The equation of state of the Hubbard model on the stub chain

Spin-½ electrons move on an infinite one-dimensional lattice with sites A, B and C in each cell. Each cell's bonds, with the far end's cell offset in brackets, are of two types:
  α (backbone): A–B, B–A(1), with t = 1
  β (stubs): A–C, with t = 1.5
Coordination numbers are 3 for A, 2 for B, and 1 for C.

  H = −Σ_bonds t T_ij + Σ_sites U d_i,

with T_ij = Σ_σ (c†_iσ c_jσ + h.c.), n_i = n_i↑ + n_i↓ and d_i = n_i↑ n_i↓. Here U = 8. Let e(n) be the ground-state energy per site at n electrons per site. What do bounds on it prove about the chemical potential, the charge gap at n = 2/3 and phase separation?

Bounds are rounded outwards (lower ones down, upper ones up), and the lines' intercepts down. Percentages come from the printed numbers.

Lower bounds come from Anderson's argument. In a symmetry-averaged state equivalent terms have equal means, so one cell of H − μ Σ n_i has the same mean as any cluster operator h with the same total coefficient for each type of term. That mean is at least the lowest level of h over all particle numbers. The coefficients are optimized on the sites B0 A1 B1 C1, and then on A0 B0 C0 A1 B1 C1 A2 C2, there with T_ij and S_i·S_j allowed on further pairs (S_i the spin at i), in 9 s a point. Sites are named by position, so B1 is site B of cell 1. Upper bounds are from matrix-product states of bond dimension up to 56. The gap between the two is given relative to the energy that the upper bound gains over uncorrelated sites, filled at random so as to minimize just the on-site terms.

At n = 2/3, with sites numbered from 1 as listed, the coefficients on four sites, at μ = 0.47, round to
  h = −2(T_12 + T_23)/2 − 1.5 T_24 + 8 d_2 + 8(d_1 + d_3)/2 + 8 d_4 − 0.47 n_2 − 0.47(n_1 + n_3)/2 − 0.47 n_4.
With 0, 1, 2, … electrons the lowest levels are about 0.00, −2.48, −3.697, −3.695, −2.98, 0.56, 4.62, 11.96, 21.18. The proved minimum gives e ≥ [−3.6973 + 0.47 × 2]/3 = −0.9191. A separate certificate, not shown, has less rounded coefficients, and its own minimum over all particle numbers gives −0.9186.

The table's other lower bounds, including all those on 8 sites, come from separate certificates that are not shown. Unless stated otherwise, what follows uses the better lower bound in each row. Each certificate holds at every density, as a line of slope μ below e(n).
n | lower bound, 4 sites | lower bound, 8 sites | upper bound | uncorrelated sites | gap | the better bound's line
1/6 | −0.4167 | −0.4037 | −0.3949 | 0 | 2.2% | −0.0424 − 2.168n
1/3 | −0.7505 | −0.7132 | −0.7009 | 0 | 1.8% | −0.2279 − 1.456n
1/2 | −0.9676 | −0.8663 | −0.8430 | 0 | 2.8% | −0.6528 − 0.427n
2/3 | −0.9186 | −0.8839 | −0.8685 | 0 | 1.8% | −1.1786 + 0.442n
5/6 | −0.7485 | −0.7204 | −0.7044 | 0 | 2.3% | −1.8088 + 1.306n
1 | −0.5045 | −0.4532 | −0.4510 | 0 | 0.49% | −4.4532 + 4n
7/6 | 0.5848 | 0.6129 | 0.6289 | 1.3333 | 2.3% | −7.198 + 6.695n
Exactly, e(0) = 0 and e(2) = 8.

Since e is convex, its slopes on either side of n lie between those of any chords to a lower and a higher density. The best chords give:
  n = 1/6: μ ≥ (−0.4037 − 0)/(1/6) ≥ −2.43 and μ ≤ (−0.7009 + 0.4037)/(1/6) ≤ −1.78
  n = 1/3: μ ≥ (−0.7132 + 0.3949)/(1/6) ≥ −1.91 and μ ≤ (−0.8430 + 0.7132)/(1/6) ≤ −0.77
  n = 1/2: μ ≥ (−0.8663 + 0.7009)/(1/6) ≥ −1.00 and μ ≤ (−0.8685 + 0.8663)/(1/6) ≤ −0.01
  n = 2/3: μ ≥ (−0.8839 + 0.8430)/(1/6) ≥ −0.25 and μ ≤ (−0.7044 + 0.8839)/(1/6) ≤ 1.08
  n = 5/6: μ ≥ (−0.7204 + 0.8685)/(1/6) ≥ 0.88 and μ ≤ (−0.4510 + 0.7204)/(1/6) ≤ 1.62
  n = 1: μ ≥ (−0.4532 + 0.7044)/(1/6) ≥ 1.50 and μ ≤ (0.6289 + 0.4532)/(1/6) ≤ 6.50
  n = 7/6: μ ≥ (0.6129 + 0.4510)/(1/6) ≥ 6.38 and μ ≤ (8 − 0.6129)/(5/6) ≤ 8.87
The charge gap at n = 2/3, the jump of the slope, is at most 1.08 + 0.25 = 1.33. Chords cannot show that it is positive.

If two densities coexist, e is linear between them. That rules out these pairs, and any that enclose them:
  0 and 1/3: mixed with weights 1/2 and 1/2, they have energy at least −0.3566, but e(1/6) ≤ −0.3949;
  1/6 and 1/2: mixed with weights 1/2 and 1/2, they have energy at least −0.6350, but e(1/3) ≤ −0.7009;
  1/3 and 2/3: mixed with weights 1/2 and 1/2, they have energy at least −0.7986, but e(1/2) ≤ −0.8430;
  1/2 and 5/6: mixed with weights 1/2 and 1/2, they have energy at least −0.7934, but e(2/3) ≤ −0.8685;
  2/3 and 1: mixed with weights 1/2 and 1/2, they have energy at least −0.6686, but e(5/6) ≤ −0.7044;
  5/6 and 7/6: mixed with weights 1/2 and 1/2, they have energy at least −0.0538, but e(1) ≤ −0.4510;
  1 and 2: mixed with weights 5/6 and 1/6, they have energy at least 0.9556, but e(7/6) ≤ 0.6289.

At a given μ the density minimizes e − μn. A line a + sn and a trial value Φ of e − μn then require a + (s − μ)n ≤ Φ.
  At μ = −0.5 the state with n = 1/2 reaches −0.5930, so n ≥ (−0.5930 + 0.2279)/(−1.456 + 0.5) ≥ 0.38 and n ≤ (−0.5930 + 1.1786)/(0.442 + 0.5) ≤ 0.63.
  At μ = 1.5 the state with n = 5/6 reaches −1.9544, so n ≥ (−1.9544 + 1.8088)/(1.306 − 1.5) ≥ 0.75 and n ≤ (−1.9544 + 4.4532)/(4 − 1.5) ≤ 1.00.
  At μ = 3 the state with n = 1 reaches −3.4510, so n ≥ (−3.4510 + 1.8088)/(1.306 − 3) ≥ 0.96 and n ≤ (−3.4510 + 4.4532)/(4 − 3) ≤ 1.01.
  At μ = 5 the state with n = 1 reaches −5.4510, so n ≥ (−5.4510 + 4.4532)/(4 − 5) ≥ 0.99 and n ≤ (−5.4510 + 7.1980)/(6.695 − 5) ≤ 1.04.